Enclosing the natural occupation numbers of Cl₂⁻

Cl₂⁻ has a bond of 2.71 Å along z. Ĥ is the Coulomb Hamiltonian of 5 electrons (30 more are frozen) in 14 orbitals: 2πg⁴ 5σu¹ of Hartree–Fock (ROHF) in aug-cc-pVDZ, and the 11 virtual combinations with the largest summed exchange integrals with them. Its rounded integrals define a finite-basis problem, not the continuum one. Energies are in mEh, with totals counted from E(ROHF) = −919.051 Eh. The spin-averaged Fock levels are 2πg −219, 5σu −16, 6σg 1030, 1δu 1180, 3πg 1199, 6σu 1218, 1δg 1226, 3πu 1239 and 7σg 1274. Percentages are uncertified weights of vectors in excitations i → a of the ROHF determinant (only the largest are listed).

ψ is the lowest of 2409 ²B₁u states (in D₂h), and n₁ ≥ … ≥ n₁₄ are the eigenvalues of its spin-summed one-electron density matrix. Given sharp floors L under its energy and β under the next level, bound them from the energies E and occupations of trial states φ: configuration interaction truncated by excitation rank. Bounds are rounded outwards. Widths are taken from the printed bounds; other table entries, intermediate steps and diagnostics use unrounded values.

As an exception, sums of occupations come from their rounded bounds. The margin (±) from Weyl's inequality is rounded up.

The second ²B₁u level (86% 5σu → 1δu), rounded down, is β = 1016. A verified Cholesky factorization of Ĥ − β plus a rank-one term proves that only ψ lies below it (this step needs the whole matrix, and is not timed below). A converged Temple bound gives L ≈ −31.234. By Eckart, the angle between φ and ψ has sin²θ ≤ (E − L)/(β − L). Half of any orbital's occupation is a probability, sin²α, and no measurement separates two states by more than their angle, so α moves by at most θ. By min–max this holds for each n_k.

CISD lies 0.22864 above L, so θ ≤ arcsin √(0.22864/1047.234) ≈ 0.01478. Its n₄ = 0.00326 has α = 0.0404, so ψ's lies between 2 sin²(0.0404 − θ) and 2 sin²(0.0404 + θ), in [0.0013, 0.0061]. Its n₂ = 1.99040 has α = 1.5015, so ψ's lies between 2 sin²(1.5015 − θ) and 2 sin²(1.5015 + θ), in [1.9858, 1.9941]. Weyl's inequality with the trace distance gives only n₄ = 0.0033 ± 0.0296, which does not even prove it positive. The last column divides by the uncertified true n₄ = 0.00334.
φ | dimension | ms to find φ | E − L | θ ≤ | true θ (uncertified) | n₂ of φ | of ψ | n₄ of φ | of ψ | width/n₄
ROHF | 1 | <0.1 | 31.2 | 0.174 | 0.11 | 2 | [1.940, 2] | 0 | [0, 0.060] | 18
CIS | 7 | 0.4 | 31.0 | 0.174 | 0.11 | 1.9999 | [1.936, 2] | 0.0001 | [0, 0.064] | 19
CISD | 114 | 2 | 0.229 | 0.0148 | 0.0073 | 1.9904 | [1.9858, 1.9941] | 0.0033 | [0.0013, 0.0061] | 1.4
CISDT | 648 | 66 | 0.147 | 0.0119 | 0.0055 | 1.9903 | [1.9867, 1.9934] | 0.0033 | [0.0016, 0.0055] | 1.2
CISDTQ | 1725 | 1200 | 0.000286 | 0.000523 | 0.00021 | 1.9902 | [1.99003, 1.99034] | 0.0033 | [0.00325, 0.00343] | 0.054

With CISDTQ's θ ≤ 0.000523, the largest occupations are:
occupation | φ's natural orbital | in φ | α | in ψ
n₁, n₂ | 100% 2πg | 1.99018 | 1.50068 | [1.99003, 1.99034]
n₃ | 100% 5σu | 0.99609 | 0.78344 | [0.9950, 0.9972]
n₄, n₅ | 100% 1δu | 0.00334 | 0.04087 | [0.00325, 0.00343]
n₆, n₇ | 100% 1δg | 0.00254 | 0.03566 | [0.00246, 0.00262]
n₈, n₉ | 100% 3πg | 0.00246 | 0.03511 | [0.00239, 0.00254]
n₁₀ | 100% 6σu | 0.00190 | 0.03085 | [0.00183, 0.00197]
n₁₁, n₁₂ | 100% 3πu | 0.00164 | 0.02867 | [0.00158, 0.00171]
n₁₃ | 55% 7σg | 0.00160 | 0.02827 | [0.00153, 0.00166]

The weak occupations, from n₄ on and including those not shown, add up to [0.0227, 0.0244], while 5 less the others gives [0.0221, 0.0250]. Between 0.02 and 1.98, a common rule for choosing active orbitals, lies n₃, and provably no others. Lowering L by 0.1 would widen n₄ to [0.0019, 0.0052], by 1 to [0.0001, 0.0103] and by 10 to [0, 0.039].